Lattice gas on a chain with the infinite-range repulsion 1296/r⁴

Each site of an infinite chain holds at most one classical particle, and every pair at distance r costs V(r) = 1296/r⁴. Bound the least energy per site, E₀, over all configurations of density θ = 5/16, 3/8, 2/5, 7/10 or 5/7.

Bounds, including those on the terms of a sum, are rounded outwards (lower ones down, upper ones up). Values marked “about” are rounded to the nearest, and percentages come from the printed numbers.

Number the particles along the chain. The distance from one to its k-th successor is an integer with mean k/θ. If a potential U is convex, Jensen's inequality says that it costs least when that distance takes only the two nearest integers. Summing over k gives Hubbard's lower bound. Here V is convex, with second differences 1150, 865/16, 7.9486, …, so take U = V.

At θ = 5/16, k = 1 to 5 cost at least (4U(3) + U(4))/5 = 13.8125, (3U(6) + 2U(7))/5 ≥ 0.81591, (2U(9) + 3U(10))/5 ≥ 0.15677, (U(12) + 4U(13))/5 ≥ 0.04880 and U(16) ≥ 0.01977 per particle. Each further 5 in k adds 16 to the distances, and all those terms add at least 0.02444. The sum, times θ, gives E₀ ≥ 4.6494. Particles at ⌊k/θ⌋ repeat 1001001001001000 and have just these distances, so they are a ground state, and the same series, rounded up, gives E₀ ≤ 4.6495. Allowing real distances k/θ would give about 4.1803, which is 10% below that, and keeping only k = 1 would give 4.3164, or 7.2% below. The bound has a kink in θ wherever k/θ is an integer r, so the chemical potential jumps by Σ r[V(r−1) − 2V(r) + V(r+1)], here over r = 16, 32, …, which is about 0.0260.

At θ = 3/8, k = 1 to 3 cost at least (U(2) + 2U(3))/3 ≥ 37.666, (2U(5) + U(6))/3 ≥ 1.715 and U(8) ≥ 0.316 per particle. Each further 3 in k adds 8 to the distances, and all those terms add at least 0.194. The sum, times θ, gives E₀ ≥ 14.959. Particles at ⌊k/θ⌋ repeat 10100100 and have just these distances, so they are a ground state, and the same series, rounded up, gives E₀ ≤ 14.960. Allowing real distances k/θ would give about 10.402, which is 30% below that, and keeping only k = 1 would give 14.124, or 5.6% below. The jump in chemical potential is a sum over r = 8, 16, …, which is about 0.866.

At θ = 2/5, k = 1 to 2 cost at least (U(2) + U(3))/2 = 48.5 and U(5) ≥ 2.073 per particle. Each further 2 in k adds 5 to the distances, and all those terms add at least 0.677. The sum, times θ, gives E₀ ≥ 20.500. Particles at ⌊k/θ⌋ repeat 10100 and have just these distances, so they are a ground state, and the same series, rounded up, gives E₀ ≤ 20.501. Allowing real distances k/θ would give about 14.364, which is 30% below that, and keeping only k = 1 would give 19.400, or 5.4% below. The jump in chemical potential is a sum over r = 5, 10, …, which is about 9.89.

At θ = 7/10, k = 1 to 7 cost at least (4U(1) + 3U(2))/7 ≥ 775.2857, (U(2) + 6U(3))/7 ≥ 25.2857, (5U(4) + 2U(5))/7 ≥ 4.2085, (2U(5) + 5U(6))/7 ≥ 1.3067, (6U(7) + U(8))/7 ≥ 0.5078, (3U(8) + 4U(9))/7 ≥ 0.2484 and U(10) = 0.1296 per particle. Each further 7 in k adds 10 to the distances, and all those terms add at least 0.2462. The sum, times θ, gives E₀ ≥ 565.05. Particles at ⌊k/θ⌋ repeat 1110110110 and have just these distances, so they are a ground state, and the same series, rounded up, gives E₀ ≤ 565.06. Allowing real distances k/θ would give about 235.75, which is 58% below that, and keeping only k = 1 would give 542.69, or 4.0% below. The jump in chemical potential is a sum over r = 10, 20, …, which is about 0.278.

At θ = 5/7, k = 1 to 5 cost at least (3U(1) + 2U(2))/5 = 810, (U(2) + 4U(3))/5 = 29, (4U(4) + U(5))/5 ≥ 4.464, (2U(5) + 3U(6))/5 ≥ 1.429 and U(7) ≥ 0.539 per particle. Each further 5 in k adds 7 to the distances, and all those terms add at least 0.678. The sum, times θ, gives E₀ ≥ 604.36. Particles at ⌊k/θ⌋ repeat 1110110 and have just these distances, so they are a ground state, and the same series, rounded up, gives E₀ ≤ 604.37. Allowing real distances k/θ would give about 260.81, which is 57% below that, and keeping only k = 1 would give 578.57, or 4.3% below. The jump in chemical potential is a sum over r = 7, 14, …, which is about 1.72.